Lowest energy at 2 flux quanta per cell in a rectangular lattice with plane group p2gg

A spinless charge in the infinite plane has H = (−i∇ − A)² + V, with

V = −0.5 C₁ − 0.2 C₂ − 0.4 C₃
C₁ = cos x cos y
C₂ = cos 2x
C₃ = sin x sin 2y

The coordinates are the phases bᵢ·r of the cell's reciprocal basis, so ∇² = ∂x² + 1.5∂y², with energies in units of ħ²b₁²/2m. Reciprocal vectors G = (h, j) have integer entries, and |G|² = h² + 1.5j². Lengths are in units of 1/b₁. The field B = curl A is uniform, and B times the cell's area is 2π × 2. Bound the bottom E₀ of the spectrum.

Bounds are rounded outwards (lower ones down, upper ones up) unless marked ≈, and the factors exp(−X/2) and √(1 − exp(−X)) below are rounded up. Percentages come from the printed numbers.

The cell's area is 4π²/√1.5, so B ≈ 0.3898484, and without V the Landau levels are (2n + 1)B. Term by term V ≥ −(0.5×1 + 0.2×1 + 0.4×1) = −1.1, and subdividing the cell proves V ≥ v = −0.701. Hence E₀ ≥ B + v ≥ −0.312. By the diamagnetic inequality, E₀ is also at least its value with no field, which plane waves put above −0.038. To mix the two, let K = (−i∇ − A)² ≥ B and write H = 0.7K + (0.3K + V). The bracket is at least the bottom of −0.3∇² + V, which plane waves put above −0.131. So E₀ ≥ 0.7B − 0.131 ≥ 0.141, better than either.

Let P project on the lowest Landau level. It turns a wave exp(iG·r) into exp(−X/2) times a unitary, with X = |G|²/2B. These are the waves of V and V²:

wave | G² | sum of coefficients' sizes ≤ | X | exp(−X/2) ≤
C₁ | 2.5 | 1 | 3.206 | 0.202
C₂ | 4 | 1 | 5.13 | 0.077
C₃ | 7 | 1 | 8.98 | 0.012
C₄ = sin 2x sin y | 5.5 | 1 | 7.05 | 0.030
C₅ = cos 2y | 6 | 1 | 7.70 | 0.022
C₆ = cos 2x cos 2y | 10 | 1 | 12.8 | 0.002
C₇ = cos 3x cos y | 10.5 | 1 | 13.5 | 0.002
C₈ = sin 3x sin 2y | 15 | 1 | 19.2 | 0.001
C₉ = cos 4x | 16 | 1 | 20.5 | 0.001
C₁₀ = sin 2x sin 3y | 17.5 | 1 | 22.4 | 0.001
C₁₁ = cos 4y | 24 | 1 | 30.8 | 0.001
C₁₂ = cos 2x cos 4y | 28 | 1 | 35.9 | 0.001

So ‖PVP‖ ≤ 0.5×0.202 + 0.2×0.077 + 0.4×0.012 = 0.1212. Each wave leaks out of the level with amplitude √(1 − exp(−X)), so the squared coupling to higher levels is at most (0.5×0.98 + 0.2×0.998 + 0.4×1)² ≤ 1.188. It's also at most ‖PV²P‖, and
V² = 0.1225 + 0.1 C₁ + 0.0225 C₂ − 0.08 C₃ + 0.1 C₄ + 0.0625 C₅ + 0.0625 C₆ + 0.1 C₇ + 0.08 C₈ + 0.02 C₉ + 0.1 C₁₀ − 0.04 C₁₁ + 0.04 C₁₂
makes that at most 0.1225 + 0.1×0.202 + 0.0225×0.077 + 0.08×0.012 + 0.1×0.03 + 0.0625×0.022 + 0.0625×0.002 + 0.1×0.002 + 0.08×0.001 + 0.02×0.001 + 0.1×0.001 + 0.04×0.001 + 0.04×0.001 ≤ 0.151. The two blocks of H are at least B − 0.1212 ≥ 0.2686 and 3B + v ≥ 0.4685. The 2×2 matrix with that diagonal and squared coupling 0.151 gives E₀ ≥ −0.033, which is no improvement. From above, the level's Gaussian state damps each wave by exp(−X). Centred at (0, 0)π, where C₁ ≈ 1.00, C₂ ≈ 1.00 and C₃ ≈ 0, it gives E₀ ≤ 0.369.

The unitaries for (1, 0) and (0, 1) commute up to exp(±2πi × 1/2), so they reduce to 2×2 clock and shift matrices, times phases exp(iθ₁) and exp(iθ₂). Now let P keep N levels. At each θ, Ritz's method gives an upper bound. Any E < (2N + 1)B + v is a lower one if no eigenvalue falls below it on subtracting [PV²P − (PVP)²]/[(2N + 1)B + v − E] (Schur). The best state's energy is stationary in θ, so a grid of half-spacing δ misses it by at most ½Σ|V(G)|(|h| + |j|)²δ² ≈ 3.20δ², an allowance that the lower bounds include.

N | (2N + 1)B + v | E₀ ≥ | E₀ ≤ | width/(B − E₀) | allowance for θ | time
1 | 0.47 | 0.010 | 0.305 | 239% | 0.0027 | 1.0 s
2 | 1.25 | 0.177 | 0.305 | 104% | 0.0027 | 0.9 s
4 | 2.81 | 0.250 | 0.295 | 36% | 0.00030 | 1.7 s
8 | 5.93 | 0.2650 | 0.2700 | 4.1% | 3.3×10⁻⁵ | 2.9 s
32 | 24.64 | 0.266487 | 0.266523 | 0.029% | 3.3×10⁻⁵ | 9.6 s

So 0.266487 ≤ E₀ ≤ 0.266523, and the lattice lowers the energy by between 0.123325 and 0.123362. The lowest level's upper bound alone finds 69% of the proved 0.123325. At other fields:

flux quanta | B | E₀ | B − E₀
0 | 0 | [−0.038, −0.037] | [0.037, 0.038]
1 | 0.1949 | [0.120, 0.133] | [0.061, 0.075]
2 | 0.3898484 | [0.266487, 0.266523] | [0.123325, 0.123362]
4 | 0.7797 | [0.572, 0.574] | [0.205, 0.208]